Random pinning in a harmonic dice lattice: the zero-point energy

Atoms of mass 1 (A) and 3 (B) on the infinite dice lattice (a triangular array of A sites, with a B site in every triangle joined to its corners) have one displacement x each. An A site (1/3 of all) has 6 neighbours, and a B site has 3 neighbours. A bond costs ½K(x_i − x_j)², with K = 1, and each B site has a tether ½x². Independently, with probability 2/3, each tether is removed.
Bound the quantum ground-state energy per atom, e, with ħ = 1.

Bounds and ranges, including those in percent, are rounded outwards (lower ends down, upper ends up). Gaps and other percentages come from the printed bounds.

Let ξ = 1 or 0 be the factor on a tether's stiffness, so that ξ_k = ⟨ξᵏ⟩ = 1/3 for every k ≥ 1. With D the force-constant matrix in mass-weighted coordinates, e = ½ tr √D per atom. This is 0.773790 to 0.773791 if every ξ = 1, and 0.715536 to 0.715555 if every ξ = 0. It is jointly concave in the ξ's and, as a trace norm, jointly convex in their square roots. By Jensen's inequality, the uniform crystal with ξ = 1/3 gives e ≤ 0.7366, and that with ξ = 1/9 = ⟨√ξ⟩² gives e ≥ 0.7228. Raising one ξ lowers D^(−1/2), and with it the slope of e in any other, so e is also concave in the probability. Two pure domains thus give e ≥ 1/3 × 0.773790 + 2/3 × 0.715536 ≥ 0.7349.

At most μ₀ = 1 mode per atom can have ω > 0. The moments μ_k = tr Dᵏ per atom are sums over closed walks on the atoms. Staying has the weight 6/m on A and (3 + ξ)/m on B, and stepping along a bond −K/m. Using one tether j times brings a factor ξ_j:
μ₁ = 8/3 + (2/9)ξ₁ = 74/27
μ₂ = 14 + (4/9)ξ₁ + (2/27)ξ₂ = 1148/81
μ₃ = 260/3 + (4/3)ξ₁ + (2/9)ξ₂ + (2/81)ξ₃ = 21188/243
μ₄ = 4966/9 + 8ξ₁ + (20/27)ξ₂ + (8/81)ξ₃ + (2/243)ξ₄ = 404396/729

Now 2e sums ω over the modes, and μ_k sums ω²ᵏ. By Hölder's inequality, e ≤ ½√(μ₀μ₁) ≤ 0.8278 and e ≥ ½√(μ₁³/μ₂) ≥ 0.6026. Polynomials that are nonnegative for ω ≥ 0 and have no odd power beyond ω, summed over the modes, do better:
(ω − 1)²(ω − 2.5)²(ω² + 7ω + 14.75) = ω⁶ − 17ω⁴ + 138.1875ω² − 214.375ω + 92.1875 ≥ 0, so 428.75e ≤ 92.1875μ₀ + 138.1875μ₁ − 17μ₂ + μ₃, or e ≤ 0.7398.
ω(ω − 1)²(ω − 2.5)²(236ω³ + 1652ω² + 3971ω + 3430) = 236ω⁸ − 3522ω⁶ + 17054.75ω⁴ − 35206.25ω² + 21437.5ω ≥ 0, so 42875e ≥ 35206.25μ₁ − 17054.75μ₂ + 3522μ₃ − 236μ₄, or e ≥ 0.7220.

Such polynomials with n double roots need the moments up to μ_2n, and the best roots are Gauss nodes. The moments are exact, from an expansion in the fluctuations of ξ with the listed number of terms.
n | μ_2n/μ_(2n−1) | terms | e ≥ | e ≤ | gap/upper bound | seconds from n − 1 to n
2 | 6.36 | 39 | 0.7235 | 0.7396 | 2.2% | 0.003
3 | 6.43 | 108 | 0.7289 | 0.7375 | 1.2% | 0.004
4 | 6.46 | 291 | 0.73339 | 0.73575 | 0.32% | 0.005
5 | 6.49 | 744 | 0.73390 | 0.73555 | 0.22% | 0.007
6 | 6.52 | 1878 | 0.73482 | 0.73538 | 0.076% | 0.01
8 | 6.57 | 11235 | 0.735153 | 0.735311 | 0.021% | 0.07
10 | 6.63 | 65561 | 0.735245 | 0.735299 | 0.0073% | 0.6
12 | 6.68 | 369772 | 0.735276 | 0.735295 | 0.0026% | 4
14 | 6.72 | 2052427 | 0.735287 | 0.735294 | 0.00095% | 24
In all, 0.735287 ≤ e ≤ 0.735294.

The random mixture lies 0.043% to 0.047% above two pure domains. At other probabilities, with n = 13:
probability | μ₁ | μ₂ | e ≥ | e ≤ | excess over domains
0.1 | 43/15 | 217/15 | 0.768063 | 0.768064 | 0.012% to 0.013%
0.25 | 17/6 | 259/18 | 0.759445 | 0.759447 | 0.028% to 0.030%
0.5 | 25/9 | 385/27 | 0.744995 | 0.745001 | 0.043% to 0.046%
0.75 | 49/18 | 763/54 | 0.730386 | 0.730412 | 0.037% to 0.043%
0.9 | 121/45 | 1897/135 | 0.721485 | 0.721555 | 0.01% to 0.03%